Weighted clusters for a compass-type model on the J₁–J₂ Lieb lattice, K = (−1, −0.6, −0.2)

Spins 1/2 with Pauli matrices σ = (X, Y, Z) sit on the infinite J₁–J₂ Lieb lattice. Its 2D cell has three sites (A1, A2, B), and B(−1,0) is B shifted by (−1,0) cells. Each cell's eight bonds form three symmetry classes:
class 1, K₁ = −1: x-bonds A1–B, A2–B(−1,0); y-bonds A1–B(0,1), A2–B (first neighbours, making a connected net)
class 2, K₂ = −0.6: x-bond A1–A2(0,1); y-bond A1–A2(1,0) (second neighbours, making chains)
class 3, K₃ = −0.2: z-bonds A1–A2, A1–A2(1,1) (second neighbours, making chains)
H = Σ K σᵞᵢσᵞⱼ counts each bond once. Here γ is the bond's own axis. Bound the ground-state energy per site, e.

Bounds are rounded outwards (lower ones down, upper ones up). Gaps and percentages come from the printed numbers.

Let k₁, k₂, k₃ be the means of ⟨σᵞσᵞ⟩ over each class. Then e = −(4/3)k₁ − 0.4 k₂ − (2/15)k₃. A symmetry that permutes the bonds' axes permutes X, Y and Z with them, by a rotation that includes time reversal if the permutation is odd. A site's half of its bonds splits by axis into anticommuting sums, with norms (0.8, 0.8, 0.2) at A1 and (1, 1) at B. Their squares add, so e ≥ −(2/3)√(0.8² + 0.8² + 0.2²) − (1/3)√(1² + 1²) ≥ −1.2374.

Any state bounds e from above. These repeat a unit along the given cell vectors, perhaps with commuting or disjoint gates on top, so that interval arithmetic can evaluate them on the infinite lattice.
optimized unit | repeated by | e ≤
three unentangled spins | (1,0) (0,1) | −0.8666
three spins with 8 commuting gates exp(−iθSᶻSᶻ), one a bond, in local axes | (1,0) (0,1) | −0.9845
one 15-site cluster | (2,−1) (1,2) | −0.9640
one 12-site cluster joined by two 4-site gates | (2,0) (0,2) | −0.9911

For Anderson's cluster bound, spread one cell's total couplings, −4 for k₁, −1.2 for k₂ and −0.4 for k₃, over the matching terms in a cluster, to make an operator W. Averaged over its symmetry copies, ⟨W⟩ = 3e in the ground state, so e ≥ λ/3 for its lowest eigenvalue λ. The weights can be tuned, and other terms added with weights that cancel over equivalent places, since neither changes that average. These are four of 34 clusters tried with tuned weights, each the best trade-off of bound and simplicity in its size range, except IV, picked as a weaker contrast:
I, a class-1 bond with four of its six neighbours: A1, B, A2, A2(1,0), B(0,1), A2(0,1)
II, a class-1 bond with five of its six neighbours and one further site: A1, B, A2, A2(1,0), A1(0,−1), B(0,1), A2(0,1), B(−1,0)
III, A1 with its six neighbours and four further sites: A1, B, B(0,1), A2, A2(1,1), A2(1,0), A2(0,1), A1(0,1), A1(0,−1), B(−1,0), B(1,1)
IV, B with its four neighbours and six further sites: B, A1, A2, A1(0,−1), A2(1,0), A1(−1,0), A2(0,1), A1(1,−1), A2(1,−1), B(1,−1), B(−1,1)

The table has certified lower bounds on e, with the number of free weights in brackets. The gap is from a row's best bound to the best trial state's energy, relative to that energy's magnitude, 0.9911.
cluster | sites | bonds by class | equal weights | tuned weights | added pair terms | added four-site terms | gap | seconds
I | 6 | 5+2+1 | −1.1811 | −1.1176 (5) | −1.1078 (23) | −1.1047 (73) | 11% | 0.4
II | 8 | 7+3+2 | −1.1388 | −1.0810 (9) | −1.0631 (54) | not run | 7.3% | 1
III | 11 | 10+4+4 | −1.1019 | −1.0589 (6) | −1.0483 (43) | not run | 5.8% | 9
IV | 11 | 8+6+4 | −1.2349 | −1.1670 (3) | −1.0488 (13) | not run | 5.8% | 3
On III, tuned weights close 39% of the gap from −1.1019 and added pair terms 9.6%.

Number the sites of III from 1 to 11. Each row's terms share its weight evenly.
for | terms | equal weight | mean in a ground state of that W | tuned weight
k₁ | 1–2, 1–3 | −0.8 | 0.597 | −1.58
k₁ | 2–4, 3–5 | −0.8 | 0.412 | −0.95
k₁ | 2–6, 3–7 | −0.8 | 0.707 | −0.65
k₁ | 2–9, 3–8 | −0.8 | 0.545 | −0.49
k₁ | 4–10, 5–11 | −0.8 | 0.871 | −0.33
k₂ | 1–6, 1–7 | −0.6 | 0.522 | −0.92
k₂ | 4–9, 5–8 | −0.6 | 0.745 | −0.28
k₃ | 1–4, 1–5 | −0.2 | 0.072 | −0.31
k₃ | 6–9, 7–8 | −0.2 | 0.129 | −0.09
Equal weights let k₁ be 0.412 on 2–4 but 0.871 on the equivalent 4–10. Tuning gives these two terms the weights −0.48 and −0.17, and both means become 0.608 in a mixture of the tuned W's lowest states. With these rounded weights, interval Cholesky factorization proves W ≥ −3.1765, so e ≥ −1.0589.

The best lower bound is the table's entry for III with added pair terms, whose certificate isn't printed. So −1.0483 ≤ e ≤ −0.9911, which is 0.1245 to 0.1817 below the unentangled state's −0.8666. Diagonalizing 12 sites with periods (2,0) (0,2) gives an uncertified −1.0259.
uncertified mean | optimum of cluster III | best trial state | difference × coefficient in e
k₁ | 0.5993 | 0.5780 | 0.0284
k₂ | 0.5878 | 0.5348 | 0.0212
k₃ | 0.1053 | 0.0490 | 0.0075
The last column adds up to 0.0571, which differs from cluster III's gap of 0.0572 owing to rounding.

Retuning cluster III, without added terms, at other values of K₃ gives these bounds, beside its uncertified means:
K₃ | e ≥ | k₁ | k₂ | k₃
−0.8 | −1.1455 | 0.56 | 0.52 | 0.35
−0.6 | −1.1048 | 0.58 | 0.55 | 0.26
−0.4 | −1.0760 | 0.60 | 0.58 | 0.17
0 | −1.0532 | 0.61 | 0.60 | 0.00
0.2 | −1.0589 | 0.61 | 0.59 | −0.09
0.6 | −1.1048 | 0.58 | 0.55 | −0.26
Used as a trial state at another K₃, the original ground state has energy e + ((2/3)k₃)(K₃ + 0.2), which can't be below that row's bound. Since e ≤ −0.9911, K₃ = 0.6 gives k₃ ≥ (−1.1048 + 0.9911)/(8/15) ≥ −0.214 and K₃ = −0.8 gives k₃ ≤ (−1.1455 + 0.9911)/(−0.4) ≤ 0.386.